A ground-state bootstrap for a spin-½ chain of period two with XXZ, ZXX, YY and ZZ terms

Each cell n ∈ ℤ has two spins ½, with Pauli matrices (Xₙ, Yₙ, Zₙ) and (X′ₙ, Y′ₙ, Z′ₙ), and

H = Σₙ [X′ₙXₙ₊₁Z′ₙ₊₁ + 0.25 Z′ₙXₙ₊₁X′ₙ₊₁ − 0.5 YₙY′ₙ − 2 ZₙZ′ₙ].

Without a trial state, bound ⟨Z′ₙXₙ₊₁X′ₙ₊₁⟩ and the energy per cell, e, in every translation-invariant ground state.

Bounds are rounded outwards (lower ones down, upper ones up). Widths and percentages come from the printed bounds.

A ground state is stationary and no local operator A can lower its energy, so ⟨[H, A]⟩ = 0 and ⟨A†[H, A]⟩ ≥ 0. For example,

[H, Xₙ] = 2i(−2YₙZ′ₙ + 0.5ZₙY′ₙ),
[H, Zₙ] = 2i(−0.5XₙY′ₙ − X′ₙ₋₁YₙZ′ₙ − 0.25Z′ₙ₋₁YₙX′ₙ),
[H, X′ₙ] = 2i(0.5YₙZ′ₙ − 2ZₙY′ₙ + X′ₙ₋₁XₙY′ₙ + 0.25Y′ₙXₙ₊₁X′ₙ₊₁),
[H, Z′ₙ] = 2i(−0.5YₙX′ₙ − 0.25Z′ₙ₋₁XₙY′ₙ − Y′ₙXₙ₊₁Z′ₙ₊₁).

A semidefinite program over locally translation-invariant density matrices on five spins (ordered 1, 1′, 2, …) gives only ⟨Z′ₙXₙ₊₁X′ₙ₊₁⟩ ≤ 1. Each line adds one equation, or the real part of one inequality, rescaled and with its strings translated to the origin. It was picked for its gain and brevity, from up to 12 violated ones tried at that step. Its value at the previous optimum and the program's new bound follow.
- A = Z′₁ + iY₁X′₁: ⟨4Y₁Y′₁ − 4X′₁X₂Z′₂ − 3Z′₁X₂X′₂ − 2Z′₁Z₂Z′₂⟩ ≥ 4 (was −3.00), and now ⟨Z′ₙXₙ₊₁X′ₙ₊₁⟩ ≤ 0.836.
- A = Y′₁ − 2iZ₁X′₁: ⟨20Z₁Z′₁ − 4X′₁X₂Z′₂ − 5Z′₁X₂X′₂ − 2Z′₁Y₂Y′₂ + 2Z₁X₂X′₂⟩ ≥ 16 (was −0.84), and now ⟨Z′ₙXₙ₊₁X′ₙ₊₁⟩ ≤ 0.603.
- A = Y₁X′₁: ⟨2Z′₁ + Z′₁Z₂ + Y₁Y′₁X₂X′₂⟩ = 0 (was −1.23), and now ⟨Z′ₙXₙ₊₁X′ₙ₊₁⟩ ≤ 0.328.
- A = Z₁ + Z′₁ + 2iY₁X′₁: ⟨2Z′₁ + 2X₁X′₁ − 6Y₁Y′₁ + 4Z₁Z′₁ + 4X′₁X₂Z′₂ + 5Z′₁X₂X′₂ − Z′₁Y₂Y′₂ + 2Z′₁Z₂Z′₂⟩ ≤ −4 (was −2.54), and now ⟨Z′ₙXₙ₊₁X′ₙ₊₁⟩ ≤ 0.136.

Starting afresh from e ≤ 2.673:
- A = X₁ − 2X′₁ − 2iZ₁Y′₁: ⟨24X₁X′₁ + 25Y₁Y′₁ + 40Z₁Z′₁ − 16X′₁X₂Z′₂ − 4Z′₁X₂X′₂ + 4Z₁X₂X′₂⟩ ≥ 36 (was −86.64), and now e ≤ −0.911.
- A = Y₁ − 2iX₁Z′₁ − iZ₁X′₁: ⟨2Z′₁ + 32X₁X′₁ + 16Y₁Y′₁ − 48Z₁Z′₁ + 20X′₁X₂Z′₂ + 7Z′₁X₂X′₂ + 4Z′₁Y₂Y′₂ − 4Z′₁Z₂Z′₂⟩ ≤ −32 (was 6.49), and now e ≤ −1.295.
- A = Z′₁ + 2iY₁X′₁: ⟨10Y₁Y′₁ − 4X′₁X₂Z′₂ − 9Z′₁X₂X′₂ − 4Z′₁Z₂Z′₂⟩ ≥ 8 (was −15.43), and now e ≤ −1.651.
The short conditions tried left ⟨Z′ₙXₙ₊₁X′ₙ₊₁⟩ ≥ −1 almost or wholly unchanged.

The state may be averaged over complex conjugation and over the Pauli strings that commute with H, which settles many equations. With the remaining ones that fit the window (for single strings A within it), and the inequalities of all A on k adjacent spins, the bounds are as follows. Widths are those of e, relative to the estimate |e| ≈ 2.66239 from the trial state below.

spins | k | equations | ⟨Z′ₙXₙ₊₁X′ₙ₊₁⟩ | e | width / |e| | time
4 | 1 | 4 | −1 to 1 | −2.707 to 0.001 | 102% | 0.08 s
5 | 2 | 12 | −1.000 to −0.227 | −2.6715 to −2.261 | 15% | 0.4 s
6 | 3 | 90 | −0.395 to −0.377 | −2.663 to −2.650 | 0.49% | 9 s

A matrix-product state of bond dimension 16 has ⟨Z′ₙXₙ₊₁X′ₙ₊₁⟩ = −0.3866 and proves e ≤ −2.66239. On five spins:

conditions | ⟨Z′ₙXₙ₊₁X′ₙ₊₁⟩
equations only | −1 to 1
equations, k = 1 | −1 to 1
equations, k = 2 | −1.000 to −0.227
e ≤ −2.66239 only | −0.621 to −0.281
equations, k = 2, e ≤ −2.66239 | −0.501 to −0.361

The interval from commutators, of width 0.773, is 2.3 times wider than the one from the trial energy, of width 0.340. On five spins positivity alone gives e ≥ −2.6729, and commutators raise that to −2.6715, closing about 13% of its gap to −2.66239. Without a trial state, the best bounds are −0.395 ≤ ⟨Z′ₙXₙ₊₁X′ₙ₊₁⟩ ≤ −0.377 and −2.663 ≤ e ≤ −2.650. They come from the first table's row for six spins. The programs' certificates are not printed.